A pentagon in the magnetic field B = 3

The vertices are (0, 0), (6, 0), (3, 2), (2, 2) and (0, 1). Bound the lowest eigenvalue λ₁ of the continuum (−i∇ − A)², with curl A = B and hard walls.

Bounds, including that on |A|, are rounded outwards (lower ones down, upper ones up). Percentages come from the printed bounds.

The flux is 3×8/2π = 3.82 quanta. Take A = B(−0.8y + 0.7, 0.2x − 0.6).

corner | A/B | squared
(0, 0) | (0.7, −0.6) | 0.85
(6, 0) | (0.7, 0.6) | 0.85
(3, 2) | (−0.9, 0) | 0.81
(2, 2) | (−0.9, −0.2) | 0.85
(0, 1) | (−0.1, −0.6) | 0.37

So |A| ≤ 0.922B, and by the triangle inequality no √λₙ moves faster than 0.922 per unit of B. If the bound so carried for level n exceeds Ritz value n − 1, Lehmann–Goerisch restores tight lower bounds below n. Each step thus spends at least one level. At B = 0, where Lehmann–Goerisch starts the chain from Liu's bound on a higher level, 3.5280 ≤ λ₁ ≤ 3.5282. Each row carries one bound to the next field, checks it against the Ritz value below it, and encloses λ₁ there.

at the old B | new B | carried bound | Ritz | λ₁
λ₂₄ ≥ 47.33 | 0.02 | (√47.33 − 0.01844)² ≥ 47.07 | λ₂₃ ≤ 45.68 | 3.528 to 3.529
λ₂₃ ≥ 45.14 | 0.08 | (√45.14 − 0.05532)² ≥ 44.39 | λ₂₂ ≤ 43.62 | 3.528 to 3.529
λ₂₀ ≥ 42.30 | 0.28 | (√42.30 − 0.1844)² ≥ 39.93 | λ₁₉ ≤ 39.17 | 3.535 to 3.536
λ₁₉ ≥ 38.84 | 0.32 | (√38.84 − 0.03688)² ≥ 38.38 | λ₁₈ ≤ 37.43 | 3.537 to 3.538
λ₁₇ ≥ 36.59 | 0.58 | (√36.59 − 0.23972)² ≥ 33.74 | λ₁₆ ≤ 33.17 | 3.558 to 3.559
λ₁₆ ≥ 32.92 | 0.64 | (√32.92 − 0.05532)² ≥ 32.28 | λ₁₅ ≤ 31.85 | 3.564 to 3.565
λ₁₅ ≥ 31.61 | 0.72 | (√31.61 − 0.07376)² ≥ 30.78 | λ₁₄ ≤ 30.60 | 3.574 to 3.575
λ₁₄ ≥ 30.31 | 0.96 | (√30.31 − 0.22128)² ≥ 27.92 | λ₁₃ ≤ 27.69 | 3.610 to 3.611
λ₁₃ ≥ 27.44 | 1.1 | (√27.44 − 0.12908)² ≥ 26.10 | λ₁₂ ≤ 25.96 | 3.635 to 3.636
λ₁₂ ≥ 25.70 | 1.14 | (√25.70 − 0.03688)² ≥ 25.32 | λ₁₁ ≤ 25.15 | 3.643 to 3.644
λ₁₁ ≥ 24.93 | 1.38 | (√24.93 − 0.22128)² ≥ 22.76 | λ₁₀ ≤ 22.67 | 3.697 to 3.698
λ₁₀ ≥ 22.49 | 1.5 | (√22.49 − 0.11064)² ≥ 21.45 | λ₉ ≤ 21.24 | 3.727 to 3.728
λ₉ ≥ 21.18 | 1.86 | (√21.18 − 0.33192)² ≥ 18.23 | λ₈ ≤ 18.08 | 3.833 to 3.834
λ₈ ≥ 18.03 | 1.96 | (√18.03 − 0.0922)² ≥ 17.25 | λ₇ ≤ 17.19 | 3.866 to 3.867
λ₇ ≥ 17.04 | 2.38 | (√17.04 − 0.38724)² ≥ 13.99 | λ₆ ≤ 13.88 | 4.023 to 4.025
λ₆ ≥ 13.83 | 2.42 | (√13.83 − 0.03688)² ≥ 13.55 | λ₅ ≤ 13.47 | 4.040 to 4.041
λ₅ ≥ 13.40 | 2.84 | (√13.40 − 0.38724)² ≥ 10.71 | λ₄ ≤ 10.58 | 4.227 to 4.228
λ₄ ≥ 10.55 | 3 | (√10.55 − 0.14752)² ≥ 9.613 | λ₃ ≤ 8.091 | 4.30604 to 4.30620

After 18 steps with 631 quintic functions (4.3 s), 4.30604 ≤ λ₁ ≤ 4.30620, a width of 0.021% of the magnetic shift, which is about 4.30620 − 3.5280 = 0.7782. Also 6.017 ≤ λ₂ ≤ 6.018 and 8.090 ≤ λ₃ ≤ 8.091. The Landau bound λ₁ ≥ B reaches 70% of λ₁, and the diamagnetic bound, which is the field-free 3.5280, reaches 82%. Uncertified, the field-free state has the position covariance C ≈ [0.415, 0.003; 0.003, 0.121], so its shift B² det C/tr C ≈ 0.843 in the best linear gauge is 1.08 times the true one.